Lehmann's bounds on four ¹Σ⁺ levels of OHe⁸⁺ at R = 1.25 bohr

Two electrons move in the continuum around fixed nuclei: O and He are a distance R apart, where R = 1.25. In atomic units Ĥ = h₁ + h₂ + 1/r₁₂, with h = −∇²/2 − 8/r_O − 2/r_He. Energies omit the nuclear repulsion, 16/1.25 = 12.8. The point group is C∞v, of whose rotations about the z axis only multiples of 45° are used to sort the states. In the sector ¹Σ⁺ (totally symmetric), the levels are E₀ ≤ E₁ ≤ …, with each multiplet counted once. Enclose the lowest few together.

Energy bounds are rounded outwards (lower ones and ρ down, upper ones up), and certified gaps are rounded up. Heights above E₀ and their percentages come from the printed bounds.

The states of h below −4.1 are counted by the eigenvalues above 1 of its Birman–Schwinger kernel. Expanding that in 1300 Sturmians, with a bound on the rest, shows that eigenvalue number 15 is at most 0.936, so there are only 14: 6×σ + 3×π + δ. Gaussian orbitals |i⟩ approximate those, and 6×σ + 3×π + δ more, marked °, allow for correlation. Bounds on their residuals prove h ≥ Σ eᵢ|i⟩⟨i| − 4.1(1 − P), where P projects on all 28. These are the main ones used below, with their radius about the centre of charge, their mean inverse distance from each kind of centre (which shows where they sit) and their e:

orbital | √⟨r²⟩ | ⟨1/r_O⟩ | ⟨1/r_He⟩ | e
1σ | 0.330 | 8.00 | 0.80 | −33.605
2σ | 0.683 | 1.82 | 1.36 | −10.365
3σ | 0.890 | 2.04 | 0.61 | −9.216
4σ | 1.1 | 1.16 | 2.20 | −6.985
5σ | 1.5 | 0.91 | 0.74 | −4.904
6σ | 1.8 | 0.94 | 0.43 | −4.399
7σ° | 1.2 | 1.47 | 1.66 | −2.832

Without repulsion a configuration has its bare energy, the sum of its e. A state with an electron outside P is only known to lie above −33.605 − 4.1 = −37.705, a ceiling on every bound from these orbitals. Bazley's projection restores part of the repulsion: by Cauchy–Schwarz, 1/r₁₂ is at least the operator that is (Q r₁₂ Q)⁻¹ on a set Q of configurations and 0 elsewhere, so that replacement lowers every level.

Alone in Q, a configuration is lifted by 1/⟨r₁₂⟩, which is less than its true ⟨1/r₁₂⟩, while the others stay at their bare energies. The lowest few are:

sector | configuration | bare | ⟨r₁₂⟩ | bare + 1/⟨r₁₂⟩ | ⟨1/r₁₂⟩
¹Σ⁺ | (1σ)² | −33.605 − 33.605 = −67.210 | 0.2734 | −63.55 | 5.00
¹Σ⁺ | 1σ 2σ | −33.605 − 10.365 = −43.970 | 0.7597 | −42.65 | 1.81
¹Σ⁺ | 1σ 3σ | −33.605 − 9.216 = −42.821 | 0.7052 | −41.40 | 1.98
¹Σ⁺ | 1σ 4σ | −33.605 − 6.985 = −40.590 | 1.211 | −39.76 | 1.15
¹Σ⁺ | 1σ 5σ | −33.605 − 4.904 = −38.509 | 1.433 | −37.81 | 0.898
¹Σ⁺ | 1σ 6σ | −33.605 − 4.399 = −38.004 | 1.544 | −37.36 | 0.919
¹Σ⁺ | 1σ 7σ° | −33.605 − 2.832 = −36.437 | 1.161 | −35.58 | 1.45

That projection supplies a ρ ≤ Eₙ. Take the lowest n Ritz functions ψ of K correlated Gaussians, with upper bounds λ and residuals r = (Ĥ − λ)ψ. If their matrix of (Ĥ − x)(Ĥ − ρ) has k negative eigenvalues, then at least k levels lie between x and ρ, so Eₙ₋ₖ > x. That is Lehmann's bound. Even with half its kinetic energy, h is certified to stay above −69. So with T the electrons' kinetic energy and any s > 0, Ĥ + c ≥ (T + s)/2 for c = 138 + s/2. Dividing the product by Ĥ + c gives a weighted bound, in which (ρ + c)μ takes the place of ‖r‖² when x is near λ, for a certified μ ≥ 2⟨r|(T + s)⁻¹|r⟩. For comparison, "one by one" estimates the gap from applying that to single functions from the top down, each taking as its ρ the better of the result for the level above and Bazley's bound on it.

¹Σ⁺ has 12·13/2 (σ⊗σ) + 6·7/2 (π⊗π) + 2·3/2 (δ⊗δ) = 102 configurations. With Q made from the lowest orbitals:

orbitals | size of Q | E₀ ≥ | E₁ ≥ | E₂ ≥ | E₃ ≥ | E₄ ≥
1 | 1 | −63.553 | −43.970 | −42.821 | −40.590 | −38.509
2 | 3 | −63.514 | −42.821 | −42.635 | −40.590 | −38.509
4 | 4 | −63.506 | −42.821 | −42.630 | −40.590 | −38.509
5 | 7 | −63.443 | −42.628 | −41.349 | −40.590 | −38.509
8 | 13 | −63.425 | −42.557 | −41.342 | −39.658 | −38.509
14 | 28 | −63.399 | −42.531 | −41.279 | −39.657 | −37.787
20 | 66 | −63.256 | −42.453 | −41.150 | −39.541 | ceiling
28 | 102 | −62.704 | −42.360 | −41.023 | −39.466 | ceiling

Take n = 4, ρ = −37.71, s = 50 and c = 163. In brackets is each Ritz value's gap to its weighted lower bound, with both rounded outwards:

K | λ₀ | λ₁ | λ₂ | λ₃ | seconds
8 | −61.155 (92.064) | −41.010 (67.581) | −39.513 (49.986) | −37.894 (34.278) | 0.4
16 | −62.225 (21.555) | −41.968 (21.942) | −40.657 (19.901) | −38.871 (17.792) | 0.7
32 | −62.326 (0.436) | −42.267 (5.579) | −40.917 (3.793) | −39.331 (4.675) | 1.4
64 | −62.355 (0.043) | −42.309 (0.345) | −40.957 (0.494) | −39.406 (1.360) | 3.4
128 | −62.3585 (0.0047) | −42.314 (0.048) | −40.962 (0.058) | −39.415 (0.238) | 9.2
256 | −62.35883 (0.00073) | −42.3154 (0.0054) | −40.9632 (0.0078) | −39.416 (0.030) | 32

At K = 256, the certified gaps compare with the estimates from the matrix's diagonal alone:

level | ‖r‖²/(ρ − λ) | unweighted gap | μ(ρ + c)/(ρ − λ) | weighted gap | one by one
E₀ | 36.3/24.64883 ≈ 1.5 | 1.6 | 0.000142·125.29/24.64883 ≈ 0.00072 | 0.00073 | 0.00086
E₁ | 34.0/4.6054 ≈ 7.4 | 20 | 0.000196·125.29/4.6054 ≈ 0.0053 | 0.0054 | 0.018
E₂ | 31.4/3.2532 ≈ 9.7 | 9.9 | 0.000199·125.29/3.2532 ≈ 0.0077 | 0.0078 | 0.016
E₃ | 38.7/1.706 ≈ 23 | 11 | 0.000394·125.29/1.706 ≈ 0.029 | 0.030 | 0.029

level | leading configurations (uncertified) | best enclosure | height above E₀
E₀ | (1σ)² over 99% | [−62.35956, −62.35883] | —
E₁ | 1σ 2σ 95% | [−42.3208, −42.3154] | [20.03803, 20.04416] (±0.015%)
E₂ | 1σ 3σ 97% | [−40.9710, −40.9632] | [21.38783, 21.39636] (±0.020%)
E₃ | 1σ 4σ 95% | [−39.446, −39.416] | [22.91283, 22.94356] (±0.067%)